The magnetization curve of a spin-(½, ½, ½, 1, ½) Heisenberg strip with five sites, one triangle and one pendant spin per cell

Each cell n ∈ ℤ has spins aₙ, bₙ, cₙ, dₙ and fₙ of lengths ½, ½, ½, 1 and ½ (ħ = 1), and

H = H₀ − h Sᶻ_total, with H₀ = Σₙ [1.5 (aₙ·bₙ + aₙ·cₙ) + aₙ·dₙ + dₙ·aₙ₊₁ + bₙ·cₙ + dₙ·fₙ].

Bound M, the ground state's Sᶻ per cell, for h ≥ 0.

Bounds on energies, M and h are rounded outwards (lower ones down, upper ones up). Widths come from the printed bounds.

Let e(h) be the ground-state energy per cell. At h = 3.6, the translates of

K = 1.5 a₁·b₁ + 1.5 a₁·c₁ + a₁·d₁ + d₁·a₂ + b₁·c₁ + d₁·f₁ − 2.5 aᶻ₁ − 1.1 aᶻ₂ − 3.6 bᶻ₁ − 3.6 cᶻ₁ − 3.6 dᶻ₁ − 3.6 fᶻ₁

add up to H. The lowest sectors of K begin at −6.501 for total Sᶻ = ½ (25 states), −8.864 for 3/2 (16), −8.900 for 5/2 (6) and −8.3 for 7/2 (1). So e(3.6) ≥ −8.900.

Below, L ≤ e comes in the same way from clusters of up to nine spins, with the best added operator that cancels between translates. These are separate certificates, which are not printed, and L(3.6) = −8.855 improves on the bound from K. A matrix-product state with ⟨H₀⟩ ≤ ε and magnetization m (both rounded safely) gives e ≤ U = ε − hm, rounded up. Reversing all spins shows that M ≥ 0 for h > 0. A ground state at h is a trial state at h′, so (h′ − h)M ≤ U(h) − L(h′), and the best h′ on each side gives the last column. A cluster certificate proves M = 3 for h > 4.501.

h | ε | m | U | L | proved M
0 | −3.027 | 0 | −3.027 | −3.156 | within ±0.82
0.4 | −2.9318 | 1 | −3.3318 | −3.354 | 0.43 to 1.04
0.8 | −2.9318 | 1 | −3.7318 | −3.751 | 0.94 to 1.07
1.2 | −2.6815 | 1.2122 | −4.1361 | −4.157 | 0.97 to 1.80
1.6 | −1.6377 | 2 | −4.8377 | −4.853 | 1.70 to 2.01
2 | −1.6377 | 2 | −5.6377 | −5.653 | 1.961 to 2.011
2.4 | −1.6377 | 2 | −6.4377 | −6.453 | 1.980 to 2.015
2.8 | −1.6377 | 2 | −7.2377 | −7.253 | 1.987 to 2.022
3.2 | −1.6377 | 2 | −8.0377 | −8.053 | 1.990 to 2.044
3.6 | −1.6377 | 2 | −8.8377 | −8.855 | 1.99 to 2.30
4 | −0.2108 | 2.3729 | −9.7024 | −9.755 | 2.11 to 2.63
4.4 | 1.2966 | 2.7305 | −10.7176 | −10.751 | 2.40 to 2.96
4.8 | 2.5 | 3 | −11.9 | −11.9 | 3

The trial states stay at m ≈ 1 (1/3 of saturation) from h = 0.4 to 0.8, but with U − L up to 0.0222 there, M is held only loosely. The trial state at h = 0.4 has, averaged over n, ⟨aᶻₙ⟩ = −0.314, ⟨bᶻₙ⟩ = 0.434, ⟨cᶻₙ⟩ = 0.434, ⟨dᶻₙ⟩ = 0.714, ⟨fᶻₙ⟩ = −0.268, ⟨aₙ·bₙ⟩ = −0.407, ⟨aₙ·cₙ⟩ = −0.407, ⟨aₙ·dₙ⟩ = −0.508, ⟨dₙ·aₙ₊₁⟩ = −0.508, ⟨bₙ·cₙ⟩ = 0.250 and ⟨dₙ·fₙ⟩ = −0.945.

The trial energy −1.6377 − 2h exceeds L(1.6) by at most 0.0153 and L(3.6) by at most 0.0173, so 2 − 0.0153/(h − 1.6) ≤ M ≤ 2 + 0.0173/(3.6 − h) in between. For 2.1 ≤ h ≤ 3.1, this keeps M within 1.969 to 2.035, where 2 is 2/3 of saturation. The trial state at h = 1.6 has, averaged over n, ⟨aᶻₙ⟩ = −0.328, ⟨bᶻₙ⟩ = 0.457, ⟨cᶻₙ⟩ = 0.457, ⟨dᶻₙ⟩ = 0.918, ⟨fᶻₙ⟩ = 0.495, ⟨aₙ·bₙ⟩ = −0.373, ⟨aₙ·cₙ⟩ = −0.373, ⟨aₙ·dₙ⟩ = −0.599, ⟨dₙ·aₙ₊₁⟩ = −0.599, ⟨bₙ·cₙ⟩ = 0.250 and ⟨dₙ·fₙ⟩ = 0.428.

At h = 2.8, the rows 1.6 and 3.6 give (−4.853 + 7.2377)/1.2 ≤ M ≤ (−7.2377 + 8.855)/0.8. That interval depends on the cluster (a run of sites in the order a₁, b₁, c₁, d₁, f₁, a₂, …) as follows.

best of up to three clusters of each length, by the sum of both L | L(1.6) | L(3.6) | M(2.8) | width, as a part of saturation | time
d₁…d₂ | −4.912 | −9.08 | 1.93 to 2.31 | 13% | 0.2 s
c₁…d₂ | −4.895 | −9.062 | 1.95 to 2.29 | 11% | 0.6 s
a₁…c₂ | −5.026 | −8.861 | 1.84 to 2.03 | 6.3% | 0.6 s
first table (up to 9 spins) | −4.853 | −8.855 | 1.987 to 2.022 | 1.2% | 10 s

The rounded table can't prove an exactly flat plateau, but it limits how wide one can be. A state of magnetization M has ⟨H₀⟩ ≥ L + hM for every row of the first table. To be a ground state it must lie at or below every trial energy, which is possible only between the fields listed here for chosen values of M.

M | ⟨H₀⟩ ≥ | lowest h | highest h
0 | −3.156 | 0 | (−2.9318 + 3.156)/1 ≤ 0.23
1 | −2.951 | (−2.951 + 3.027)/1 ≥ 0.07 | (−2.6815 + 2.951)/(1.2122 − 1) ≤ 1.28
2 | −1.653 | (−1.653 + 2.6815)/(2 − 1.2122) ≥ 1.30 | (−0.2108 + 1.653)/(2.3729 − 2) ≤ 3.87